Two-sided bounds for a Dirac particle in a half-screened charge

In the continuum in three dimensions (ħ = c = 1, unit mass), the radial Dirac equations are G′ + κG/r = (1 + E − V)F and F′ − κF/r = (1 − E + V)G, with V = −0.3(1 + e^(−0.05r))/r. The less singular solution is taken at r = 0. Bound the lowest level above −1 for κ = −1 (1s1/2), κ = −2 (2p3/2) and κ = 1 (2p1/2). Errors are relative to the binding energy 1 − E.

Bounds are rounded outwards (lower ones down, upper ones up). Errors come from the printed numbers.

Eliminating F shows that Q = ∫[(G′ + κG/r)²/(1 + E − V) + (1 − E + V)G²] dr vanishes on an eigenfunction. Its denominator is positive for E > −1, as V ≤ 0. Completing the square with any guess y(r) for −F/G gives Q ≥ ∫(1 + y²)(L − E)G² dr, where L = V + (1 − y² + y′ − 2κy/r)/(1 + y²). So E ≥ inf L. Since Q falls as E rises, any G with Q < 0 at a trial energy under 1 puts a level below it (Talman's minimax). Averages are taken in G². From a simple start, and with coefficients from convex optimization, each step adds the term that does best and can be rounded and proved in interval arithmetic, with near ties going to the shorter formula. A few of the others, picked by rank, are compared with it, using unrounded and uncertified optima. The tables give L at a few radii, the lower bound's error, and the time to round and prove it. Errors are measured from the middle of a validated node count's interval.

Take κ = −1 (1s1/2). As V ≥ −0.6/r, E ≥ √(1 − 0.6²) ≥ 0.800 (7.7%).
1. With y = 1/3, L = V + (8/9 + 2/(3r))/(10/9) ≥ 0.8, tightest at r = ∞.
2. Adding 1/(10 + r) removes 95% of the error. That gain would be 99% as large with e^(−0.1r) and 19% with r/√(0.04 + r²). With y = 0.3206 + 0.14/(10 + r), y′ + 2y/r = 0.6412/r + 0.14(20 + r)/(r(10 + r)²) and L ≥ 0.81352, tightest at r ≈ 1.2 and ∞.
3. Adding e^(−0.2r) removes 99% of the error. That gain would be 99.8% as large with r e^(−0.1r) and 38% with r/√(100 + r²). With y = 0.32 + 0.229/(10 + r) − 0.00953e^(−0.2r), y′ + 2y/r = 0.64/r + 0.229(20 + r)/(r(10 + r)²) + 0.001906(r − 10)e^(−0.2r)/r and L ≥ 0.8142172, tightest at r ≈ 0.92 and 3.6.
A node count gives 0.81422523 < E < 0.81422524.
step | L(0.3) | L(0.89) | L(1.9) | L(3.5) | L(6) | error | time
1 | 0.815 | 0.815 | 0.814 | 0.814 | 0.813 | 7.7% | 10 ms
2 | 0.81689 | 0.81367 | 0.81373 | 0.81464 | 0.81579 | 0.38% | 0.1 s
3 | 0.8142806 | 0.8142176 | 0.8142220 | 0.8142173 | 0.8142546 | 0.0043% | 0.1 s
G = r e^(−0.71r) has ⟨V⟩ = −2965883/7203000 ≈ −0.411757 and ⟨0.71²/(1.8188 − V)⟩ ≈ 0.230505, whose sum is below −0.1812, so E ≤ 0.8188 (2.5%). G = r^0.8 e^(−0.599r) has ⟨V⟩ ≈ −0.4350249646 and ⟨(0.2/r + 0.599)²/(1.814226 − V)⟩ ≈ 0.2492503750, whose sum is below −0.185774, so E ≤ 0.814226 (0.00041%). The Schrödinger equation gives about 0.8341, rest mass included, which these bounds exclude even without the node count.

Take κ = −2 (2p3/2). As V ≥ −0.6/r, E ≥ √(1 − (0.6/2)²) ≥ 0.9539 (37%).
1. With y = 0.154, L = V + (0.976284 + 0.616/r)/1.023716 ≥ 0.9536, tightest at r = ∞.
2. Adding r/(20 + r) removes 98% of the error. That gain would be 98% as large with e^(−0.05r). With y = 0.157 − 0.026r/(20 + r), y′ + 4y/r = 0.628/r − 0.104(25 + r)/(20 + r)² and L ≥ 0.96604, tightest at r ≈ 6.3.
3. Adding e^(−0.1r) removes 97% of the error. That gain would be 99% as large with r e^(−0.05r). With y = 0.168 − 0.0421r/(20 + r) − 0.01417e^(−0.1r), y′ + 4y/r = 0.672/r − 0.1684(25 + r)/(20 + r)² + 0.001417(r − 40)e^(−0.1r)/r and L ≥ 0.9663136, tightest at r ≈ 4.7 and 12.
A node count gives 0.96632088 < E < 0.96632089.
step | L(2) | L(4.5) | L(7.7) | L(12) | L(20) | error | time
1 | 0.9688 | 0.9675 | 0.9663 | 0.9651 | 0.9632 | 38% | 20 ms
2 | 0.96857 | 0.96620 | 0.96608 | 0.96638 | 0.96675 | 0.83% | 60 ms
3 | 0.9664122 | 0.9663141 | 0.9663171 | 0.9663137 | 0.9663610 | 0.022% | 0.2 s
G = r² e^(−0.31r) has ⟨V⟩ ≈ −0.080597340 and ⟨0.31²/(1.966379 − V)⟩ ≈ 0.046976337, whose sum is below −0.033621, so E ≤ 0.966379 (0.17%). G = r^1.88 e^(−0.288r) has ⟨V⟩ ≈ −0.079564075 and ⟨(0.12/r + 0.288)²/(1.9663224 − V)⟩ ≈ 0.045886391, whose sum is below −0.0336776, so E ≤ 0.9663224 (0.0045%).

Take κ = 1 (2p1/2).
1. With y = 0.157 − 1.5/(1 + r), y′ − 2y/r = −0.314/r + 1.5(2 + 3r)/(r(1 + r)²) and L ≥ 0.9513, tightest at r ≈ 3.2 and ∞.
2. Adding r/(2 + r) removes 90% of the error. That gain would be 92% as large with 1/(5 + r). With y = 1.1 − 3.146/(1 + r) − 0.958r/(2 + r), y′ − 2y/r = −2.2/r + 3.146(2 + 3r)/(r(1 + r)²) + 1.916(1 + r)/(2 + r)² and L ≥ 0.96039, tightest at r ≈ 1.6, 6.5 and ∞.
3. Adding r/√(4 + r²) removes 64% of the error. That gain would be 80% as large with r e^(−r). With y = 2.5 − 5.015/(1 + r) − 1.95r/(2 + r) − 0.4124r/√(4 + r²), y′ − 2y/r = −5/r + 5.015(2 + 3r)/(r(1 + r)²) + 3.9(1 + r)/(2 + r)² + 0.8248(2 + r²)/(4 + r²)^(3/2) and L ≥ 0.96103, tightest at r ≈ 2.5 and 7.5.
A node count gives 0.9613926 < E < 0.9613927.
step | L(1) | L(3.6) | L(6.6) | L(11) | L(20) | error | time
1 | 1.0492 | 0.9517 | 0.9568 | 0.9595 | 0.9598 | 26% | 80 ms
2 | 0.96918 | 0.96125 | 0.96040 | 0.96107 | 0.96227 | 2.6% | 0.2 s
3 | 0.96415 | 0.96134 | 0.96109 | 0.96138 | 0.96268 | 0.94% | 0.3 s
G = r² e^(−0.35r) has ⟨V⟩ = −623287/6750000 ≈ −0.0923388 and ⟨(3/r − 0.35)²/(1.96237 − V)⟩ ≈ 0.0547045, whose sum is below −0.03763, so E ≤ 0.96237 (2.5%). G = r^1.53 e^(−0.278r) has ⟨V⟩ ≈ −0.09639275 and ⟨(2.53/r − 0.278)²/(1.96148 − V)⟩ ≈ 0.05787202, whose sum is below −0.03852, so E ≤ 0.96148 (0.23%).

Without the node counts, the best bounds above put E(−2) − E(−1) between 0.152087 and 0.152106, and E(1) − E(−2) between −0.00530 and −0.00483, which fixes the sign of this spin–orbit splitting.